Free energy of the Blume–Emery–Griffiths model on the ruby lattice

The infinite ruby lattice has sites A to F in each cell (x,y). The bonds are A–B, A–C, A–D(−1,0), A–E(0,−1), B–C, B–D, B–F(0,−1), C–E, C–F(−1,0), D–E, D–F, E–F and their translates, where a bare letter means cell 0. Each site has a spin σ = +1, 0 or −1. The Boltzmann weight has a factor (3/5)^(σᵢσⱼ) · (1/2)^(σᵢ²σⱼ²) for each bond. Z sums these weights on a box of N sites with free boundaries. Bound p = lim (ln Z)/N, which is −βf per site.

Bounds are rounded outwards (lower ones down, upper ones up). Gaps and percentages come from the printed numbers.

Give the states +, 0, − independent probabilities (1/5, 3/5, 1/5) on every site. By Gibbs–Bogoliubov, p is at least any state's entropy plus its mean log weight, here 0.9503 + (8/25) ln(1/2), so p ≥ 0.7284.

Order the sites by y, then x, then letter, and write the weight as a product of one factor W per site, which depends on that site and on a few earlier ones, its shield. Summing over the last site turns its W into a number R(shield), and so on backwards, so each site multiplies Z by between min R and max R. Moving a positive factor from some sites in one W to their translates in another leaves p unchanged, and can make R more even. Each site is numbered 0, and its shield 1, 2, … is the first k of its list, but always includes those before the semicolon, with which it interacts.
A: D(−1,0), E(0,−1); F(−1,0), F(0,−1), E(1,−1), F(1,−1)
B: A, F(0,−1); F(−1,0), E(1,−1), F(1,−1), E(2,−1)
C: B, A, F(−1,0); E(1,−1), F(1,−1), E(−1,0)
D: B; C, E(1,−1), F(1,−1), E(2,−1), F(−1,0)
E: D, C; F(1,−1), E(1,−1), F(−1,0), E(−1,0)
F: E, D; F(1,−1), E(1,−1), E(2,−1), F(−1,0)
Shield states are listed up to reversing all spins.

With nothing moved, only the sites that interact with site 0 matter.
A: W = (3/5)^(σ₀σ₁ + σ₀σ₂) · (1/2)^(σ₀²σ₁² + σ₀²σ₂²), so R(++) = 9/100 + 1 + 25/36 = 803/450, R(+0) = R(0+) = 3/10 + 1 + 5/6 = 32/15, R(+−) = 2×1/4 + 1 = 3/2, R(00) = 3.
B: W = (3/5)^(σ₀σ₁ + σ₀σ₂) · (1/2)^(σ₀²σ₁² + σ₀²σ₂²), so R(++) = 9/100 + 1 + 25/36 = 803/450, R(+0) = R(0+) = 3/10 + 1 + 5/6 = 32/15, R(+−) = 2×1/4 + 1 = 3/2, R(00) = 3.
C: W = (3/5)^(σ₀σ₁ + σ₀σ₂ + σ₀σ₃) · (1/2)^(σ₀²σ₁² + σ₀²σ₂² + σ₀²σ₃²), so R(+++) = 0.027 + 1 + 0.579 = 1.606, R(++0) = R(+0+) = R(0++) = 0.090 + 1 + 0.694 = 1.784, R(++−) = R(+−+) = R(+−−) = 0.075 + 1 + 0.208 = 1.283, R(+00) = R(0+0) = R(00+) = 0.300 + 1 + 0.833 = 2.133, R(+0−) = R(+−0) = R(0+−) = 2×0.250 + 1 = 1.500, R(000) = 3 = 3.000.
D: W = (3/5)^(σ₀σ₁) · (1/2)^(σ₀²σ₁²), so R(+) = 3/10 + 1 + 5/6 = 32/15, R(0) = 3.
E: W = (3/5)^(σ₀σ₁ + σ₀σ₂) · (1/2)^(σ₀²σ₁² + σ₀²σ₂²), so R(++) = 9/100 + 1 + 25/36 = 803/450, R(+0) = R(0+) = 3/10 + 1 + 5/6 = 32/15, R(+−) = 2×1/4 + 1 = 3/2, R(00) = 3.
F: W = (3/5)^(σ₀σ₁ + σ₀σ₂) · (1/2)^(σ₀²σ₁² + σ₀²σ₂²), so R(++) = 9/100 + 1 + 25/36 = 803/450, R(+0) = R(0+) = 3/10 + 1 + 5/6 = 32/15, R(+−) = 2×1/4 + 1 = 3/2, R(00) = 3.
Hence, rounding outwards, 3/2 × 3/2 × 1.283 × 32/15 × 3/2 × 3/2 ≤ e^(6p) ≤ 3 × 3 × 3.000 × 3 × 3 × 3, and 0.438 ≤ p ≤ 1.099.

At k = 1, move factors from 1 of A to 0 of D; 2 of A to 0 of E; 1 of B to 0 of A; 2 of B to 0 of F; 2 of C to 0 of A; 3 of C to 0 of F; 1 of D to 0 of B; 2 of E to 0 of C; 2 of F to 0 of D and 1 of F to 0 of E.
A: W = (3/5)^(σ₀σ₁ + σ₀σ₂) · (1/2)^(σ₀²σ₁² + σ₀²σ₂²) · (7/6)^(σ₁²) · (5/4)^(−σ₀² + σ₂²) · (3/4)^(σ₀²), so R(++) = 0.079 + 1.458 + 0.608 = 2.145, R(+0) = 0.210 + 1.167 + 0.583 = 1.960, R(+−) = 2×0.219 + 1.458 = 1.896, R(0+) = 0.225 + 1.250 + 0.625 = 2.100, R(00) = 2×0.600 + 1 = 2.200.
B: W = (3/5)^(σ₀σ₁ + σ₀σ₂) · (1/2)^(σ₀²σ₁² + σ₀²σ₂²) · (4/3)^(−σ₀² + σ₁² + σ₂²), so R(++) = 3/25 + 16/9 + 25/27 = 1906/675, R(+0) = R(0+) = 3/10 + 4/3 + 5/6 = 37/15, R(+−) = 2×1/3 + 16/9 = 22/9, R(00) = 2×3/4 + 1 = 5/2.
C: W = (3/5)^(σ₀σ₁ + σ₀σ₂ + σ₀σ₃) · (1/2)^(σ₀²σ₁² + σ₀²σ₂² + σ₀²σ₃²) · (5/4)^(σ₂² + σ₃²) · (3/4)^(σ₀²), so R(+++) = 2.272, R(++0) = R(+0+) = 1.985, R(++−) = R(+−+) = R(+−−) = 1.895, R(+00) = 1.850, R(+0−) = R(+−0) = 2×0.2344 + 1.2500 ≈ 1.719, R(0++) = 2.482, R(0+0) = R(00+) = 2.313, R(0+−) = 2.148, R(000) = 2×0.750 + 1 = 2.500.
D: W = (3/5)^(σ₀σ₁) · (1/2)^(σ₀²σ₁²) · (6/7)^(2σ₀²) · (4/3)^(σ₁²), so R(+) = 72/245 + 4/3 + 40/49 = 1796/735, R(0) = 2×36/49 + 1 = 121/49.
E: W = (3/5)^(σ₀σ₁ + σ₀σ₂) · (1/2)^(σ₀²σ₁² + σ₀²σ₂²) · (4/5)^(2σ₀²) · (4/3)^(σ₂²), so R(++) = 0.077 + 1.333 + 0.593 = 2.003, R(+0) = 0.192 + 1 + 0.533 = 1.725, R(+−) = 2×0.2133 + 1.3333 ≈ 1.760, R(0+) = 0.256 + 1.333 + 0.711 = 2.300, R(00) = 2×0.640 + 1 = 2.280.
F: W = (3/5)^(σ₀σ₁ + σ₀σ₂) · (1/2)^(σ₀²σ₁² + σ₀²σ₂²) · (3/4)^(σ₀²) · (4/5)^(σ₀² − σ₁²) · (7/6)^(σ₂²), so R(++) = 0.079 + 1.458 + 0.608 = 2.145, R(+0) = 0.225 + 1.250 + 0.625 = 2.100, R(+−) = 2×0.219 + 1.458 = 1.896, R(0+) = 0.210 + 1.167 + 0.583 = 1.960, R(00) = 2×0.600 + 1 = 2.200.
Hence, rounding outwards, 1.895 × 22/9 × 1.718 × 1796/735 × 1.725 × 1.895 ≤ e^(6p) ≤ 2.200 × 1906/675 × 2.500 × 121/49 × 2.301 × 2.200, and 0.692 ≤ p ≤ 0.879.

Next, arbitrary moved factors are optimized for each side separately, the lower one by a local search. The upper bound is then the Markov entropy decomposition, which replaces the entropy per site by that of a site given its shield. Gaps are relative to Δ = p − 0.4825, the gain over uniformly random states, which is 0.306 at the midpoint of the best bounds.
k | shield states | p ≥ | p ≤ | gap/Δ | time
1 | 36 | 0.776 | 0.817 | 13% | 0.1 s
2 | 39 | 0.778 | 0.810 | 10% | 0.2 s
3 | 84 | 0.783 | 0.797 | 4.6% | 0.2 s
4 | 246 | 0.78839 | 0.78897 | 0.19% | 0.3 s
5 | 732 | 0.78855 | 0.78867 | 0.039% | 1 s
6 | 2,190 | 0.788614 | 0.788645 | 0.010% | 8 s

The Bethe approximation, 0.7906, lies 0.64% of Δ above the best upper bound. At k = 4, the upper bound is 1.099 with nothing moved, 0.8414 with one-site factors, 0.78990 with pairs, 0.78898 with triples and 0.78897 with four-site factors, as with all factors.

The local distribution that attains the k = 6 upper bound has, uncertified, ⟨σᵢσⱼ⟩ = −0.069, ⟨σᵢ²σⱼ²⟩ = 0.154 and ⟨σᵢ²⟩ = 0.432, against 0, 0.160 and 0.400 in the product state. With an added weight w^(σᵢ²) for each site, the bounds on p are these.
w | product state ≥ | k = 4 ≥ | k = 4 ≤
4/5 | 0.643 | 0.69588 | 0.69629
7/8 | 0.676 | 0.73215 | 0.73262
10/11 | 0.691 | 0.74798 | 0.74848
1 | 0.728 | 0.78839 | 0.78897
11/10 | 0.767 | 0.83015 | 0.83082
8/7 | 0.782 | 0.84728 | 0.84798
5/4 | 0.820 | 0.88828 | 0.88908